Building Bazley's bound for ¹Σg⁺, ³Σu⁺ and ¹Σu⁺ in two electrons on five charges 1/2 (line, R = 3 bohr)

Two electrons move in the continuum around fixed point charges: X(1), X(2), X(3), X(4) and X(5) lie on a line in that order, with spacing R, where R = 3. In atomic units Ĥ = h₁ + h₂ + 1/r₁₂, with h = −∇²/2 − (1/2)/r_X(1) − (1/2)/r_X(2) − (1/2)/r_X(3) − (1/2)/r_X(4) − (1/2)/r_X(5). Energies omit the Coulomb energy among the centres, 4·(1/4)/3 + 3·(1/4)/6 + 2·(1/4)/9 + (1/4)/12 ≈ 0.535. The point group is D∞h, of whose rotations about the z axis only multiples of 45° are used to sort the states. In each of the sectors ¹Σg⁺ (totally symmetric), ³Σu⁺ (transforming like z) and ¹Σu⁺, the levels are E₀ ≤ E₁ ≤ …, with each multiplet counted once. Which configurations carry the lower bound on E₀?

Bounds are rounded outwards (lower ones down, upper ones up), and M's diagonal is rounded up with a margin. Gaps and percentages come from the printed numbers.

The states of h below −0.153 are counted by the eigenvalues above 1 of its Birman–Schwinger kernel. Expanding that in 1425 Sturmians, with a bound on the rest, shows that eigenvalue number 27 is at most 0.971, so there are only 26: 6×σg + 4×σu + 3×πu + 2×πg + δg + δu + φu. Gaussian orbitals |i⟩ approximate those, and δg + 3×σu + πu + 2×σg + πg more, marked °, allow for correlation. Bounds on their residuals prove h ≥ Σ eᵢ|i⟩⟨i| − 0.153(1 − P), where P projects on all 37. These are the main ones used below, with their radius about the centre of charge, their mean inverse distance from each kind of centre (which shows where they sit) and their e:

orbital | √⟨r²⟩ | ⟨1/r_X(1)⟩ | ⟨1/r_X(2)⟩ | ⟨1/r_X(3)⟩ | e
1σg | 3.04 | 0.19 | 0.37 | 0.52 | −0.6330
1σu | 4.43 | 0.26 | 0.39 | 0.27 | −0.5487
2σg | 5.29 | 0.31 | 0.27 | 0.33 | −0.4529
1πu | 4.67 | 0.16 | 0.23 | 0.27 | −0.3579
2σu | 6.2 | 0.30 | 0.26 | 0.23 | −0.3480
1πg | 6.2 | 0.17 | 0.20 | 0.19 | −0.2875
3σg | 6.3 | 0.14 | 0.20 | 0.21 | −0.2872
4σg | 7.2 | 0.21 | 0.25 | 0.29 | −0.2531
3σu | 8.0 | 0.16 | 0.16 | 0.15 | −0.2279
5σg | 11 | 0.14 | 0.14 | 0.13 | −0.1785
2πg | 11 | 0.12 | 0.13 | 0.13 | −0.1702
3πg° | 7.8 | 0.16 | 0.23 | 0.21 | −0.0839
8σg° | 7.4 | 0.14 | 0.27 | 0.41 | −0.0699

Without repulsion a configuration has its bare energy, the sum of its e. A state with an electron outside P is only known to lie above −0.6330 − 0.153 = −0.7860, a ceiling on every bound from these orbitals. Bazley's projection restores part of the repulsion: by Cauchy–Schwarz, 1/r₁₂ is at least the operator that is (Q r₁₂ Q)⁻¹ on a set Q of configurations and 0 elsewhere, so that replacement lowers every level. A bound is set either by an eigenvalue of the matrix inside Q or by something left outside. Q starts from the lowest configuration. Each later step adds the lowest one outside if that holds the bound down, and otherwise the one that gains most at that step. The first few give a certificate: with their bare energies D on a diagonal and a rounded matrix M ≥ Q r₁₂ Q, completing squares in D + M⁻¹ − x leaves as many negative ones as there are eigenvalues below x. That is done with the exact M⁻¹ and shown rounded, without terms under 0.0005, and rounding M and x can leave it a little below the table's row for the same configurations. The conclusions use each table's last row, and not these short certificates.

¹Σg⁺ has 8·9/2 (σg⊗σg) + 7·8/2 (σu⊗σu) + 4·5/2 (πu⊗πu) + 3·4/2 (πg⊗πg) + 2·3/2 (δg⊗δg) + 1·2/2 (δu⊗δu) + 1·2/2 (φu⊗φu) = 85 configurations. From above, 256 correlated Gaussians give −1.0219, which leaves 0.2441 to recover from bare (1σg)².

added to Q | its bare energy | bound set by | E₀ ≥ | recovered
(1σg)² | −0.6330 − 0.6330 = −1.2660 | (1σu)² | −1.0974 | 69.1%
(1σu)² | −0.5487 − 0.5487 = −1.0974 | 1σg 2σg | −1.0859 | 73.8%
1σg 2σg | −0.6330 − 0.4529 = −1.0859 | Q's matrix | −1.0265 | 98.1%
(1πu)² | −0.3579 − 0.3579 = −0.7158 | Q's matrix | −1.0257 | 98.4%
1σg 3σg | −0.6330 − 0.2872 = −0.9202 | Q's matrix | −1.0251 | 98.7%
1σg 8σg° | −0.6330 − 0.0699 = −0.7029 | Q's matrix | −1.0248 | 98.8%
1σg 5σg | −0.6330 − 0.1785 = −0.8115 | Q's matrix | −1.0246 | 98.9%
all 85 |  | Q's matrix | −1.0239 | 99.2%

For the first four, with x = −1.027:

rows of M | rows of M⁻¹, to four decimals | diagonal of D + M⁻¹ − x
3.87  −1.14  1.12  −0.45 | 0.2875  0.0451  −0.0458  0.0221 | 0.0485
−1.14  5.51  −1.76  −0.07 | 0.0451  0.2101  0.0602  0.0057 | 0.1397
1.12  −1.76  5.30  0.01 | −0.0458  0.0602  0.2184  −0.0031 | 0.1595
−0.45  −0.07  0.01  6.01 | 0.0221  0.0057  −0.0031  0.1681 | 0.4793

The quadratic form is about 0.479(v₄ + 0.046v₁ + 0.012v₂ − 0.006v₃)² + 0.159(v₃ − 0.286v₁ + 0.378v₂)² + 0.117(v₂ + 0.532v₁)² + 0.0014v₁². Outside Q nothing is below 1σg 3σg at −0.9202, so E₀ ≥ −1.027, against the table's −1.0257. Ignoring everything outside Q, (1σg)² alone, with its own ⟨r₁₂⟩, would give the false −1.2660 + 1/3.859 ≈ −1.007. Using only M's diagonal would give −1.008, which is 0.0139 above the upper bound.

³Σu⁺ has 8·7 (σg⊗σu) + 4·3 (πu⊗πg) + 2·1 (δg⊗δu) = 70 configurations. From above, 256 correlated Gaussians give −1.0113, which leaves 0.1704 to recover from bare 1σg 1σu.

added to Q | its bare energy | bound set by | E₀ ≥ | recovered
1σg 1σu | −0.6330 − 0.5487 = −1.1817 | Q's matrix | −1.0153 | 97.7%
1σu 2σg | −0.5487 − 0.4529 = −1.0016 | Q's matrix | −1.0143 | 98.2%
1σg 2σu | −0.6330 − 0.3480 = −0.9810 | Q's matrix | −1.0137 | 98.6%
1πu 1πg | −0.3579 − 0.2875 = −0.6454 | Q's matrix | −1.0135 | 98.7%
2σg 2σu | −0.4529 − 0.3480 = −0.8009 | Q's matrix | −1.0132 | 98.9%
1σu 3σg | −0.5487 − 0.2872 = −0.8359 | Q's matrix | −1.0131 | 98.9%
1σu 4σg | −0.5487 − 0.2531 = −0.8018 | Q's matrix | −1.0130 | 99.0%
all 70 |  | Q's matrix | −1.0122 | 99.5%

For the first three, with x = −1.015:

rows of M | rows of M⁻¹, to four decimals | diagonal of D + M⁻¹ − x
6.02  −1.74  0.97 | 0.1807  0.0385  −0.0212 | 0.0140
−1.74  7.58  −1.05 | 0.0385  0.1432  0.0178 | 0.1566
0.97  −1.05  6.36 | −0.0212  0.0178  0.1634 | 0.1974

The quadratic form is about 0.197(v₃ − 0.107v₁ + 0.090v₂)² + 0.155(v₂ + 0.261v₁)² + 0.0011v₁². Outside Q nothing is below 1σg 3σu at −0.8609, so E₀ ≥ −1.015, against the table's −1.0137.

¹Σu⁺ has 8·7 (σg⊗σu) + 4·3 (πu⊗πg) + 2·1 (δg⊗δu) = 70 configurations. From above, 256 correlated Gaussians give −0.9227, which leaves 0.2590 to recover from bare 1σg 1σu.

added to Q | its bare energy | bound set by | E₀ ≥ | recovered
1σg 1σu | −0.6330 − 0.5487 = −1.1817 | 1σu 2σg | −1.0016 | 69.5%
1σu 2σg | −0.5487 − 0.4529 = −1.0016 | 1σg 2σu | −0.9810 | 77.5%
1σg 2σu | −0.6330 − 0.3480 = −0.9810 | Q's matrix | −0.9283 | 97.8%
1πu 1πg | −0.3579 − 0.2875 = −0.6454 | Q's matrix | −0.9273 | 98.2%
1σu 3σg | −0.5487 − 0.2872 = −0.8359 | Q's matrix | −0.9270 | 98.3%
1πu 3πg° | −0.3579 − 0.0839 = −0.4418 | Q's matrix | −0.9268 | 98.4%
1πu 2πg | −0.3579 − 0.1702 = −0.5281 | Q's matrix | −0.9265 | 98.5%
all 70 |  | Q's matrix | −0.9251 | 99.1%

For the first four, with x = −0.929:

rows of M | rows of M⁻¹, to four decimals | diagonal of D + M⁻¹ − x
3.74  −0.75  1.27  −0.45 | 0.2942  0.0319  −0.0526  0.0218 | 0.0415
−0.75  4.57  −1.47  −0.10 | 0.0319  0.2404  0.0505  0.0066 | 0.1678
1.27  −1.47  6.20  −0.04 | −0.0526  0.0505  0.1840  −0.0018 | 0.1320
−0.45  −0.10  −0.04  6.13 | 0.0218  0.0066  −0.0018  0.1648 | 0.4484

The quadratic form is about 0.448(v₄ + 0.049v₁ + 0.015v₂ − 0.004v₃)² + 0.168(v₂ + 0.188v₁ + 0.301v₃)² + 0.117(v₃ − 0.531v₁)² + 0.0016v₁². Outside Q nothing is below 1σg 3σu at −0.8609, so E₀ ≥ −0.929, against the table's −0.9273. Ignoring everything outside Q, 1σg 1σu alone, with its own ⟨r₁₂⟩, would give the false −1.1817 + 1/3.728 ≈ −0.913. Using only M's diagonal would give −0.914, which is 0.0087 above the upper bound.

Taking out of the full Q every configuration with an orbital of one symmetry lowers the bounds by:

orbitals | ¹Σg⁺ | ³Σu⁺ | ¹Σu⁺
σg | 0.2421 (to bare (1σg)²) | 0.1695 (to bare 1σg 1σu) | 0.2566 (to bare 1σg 1σu)
σu | 0.0735 (to bare (1σu)²) | 0.1695 (to bare 1σg 1σu) | 0.2566 (to bare 1σg 1σu)
πu | 0.0009 | 0.0005 | 0.0014
πg | under 0.0001 | 0.0005 | 0.0014
δg | under 0.0001 | under 0.0001 | under 0.0001
δu | under 0.0001 | under 0.0001 | under 0.0001
φu | under 0.0001 | unused | unused

The full bounds took 34 s. In the vector that attains each (uncertified), the slack comes from the projected repulsion and from replacing h by e. Those two parts reach from the unrounded bound up to that vector's own true energy, and so need not add up to the gap to the Gaussians' upper bound. That gap is also given relative to the ionization energy (the ion's ground energy, from a separate trial function, less this level's upper bound: −0.633 + 1.021 = 0.388 for ¹Σg⁺, −0.633 + 1.011 = 0.378 for ³Σu⁺, −0.633 + 0.922 = 0.289 for ¹Σu⁺).

sector | leading weights | true − projected repulsion | ⟨h₁ + h₂⟩ − bare | gap
¹Σg⁺ | (1σg)² 0.629, (1σu)² 0.199, 1σg 2σg 0.164 | 0.1783 − 0.1760 = 0.0023 | 0.0005 | 0.0020 (0.52%)
³Σu⁺ | 1σg 1σu 0.904, 1σu 2σg 0.074, 1σg 2σu 0.018 | 0.1519 − 0.1515 = 0.0004 | 0.0005 | 0.0009 (0.24%)
¹Σu⁺ | 1σg 1σu 0.673, 1σg 2σu 0.221, 1σu 2σg 0.094 | 0.1942 − 0.1911 = 0.0031 | 0.0005 | 0.0024 (0.83%)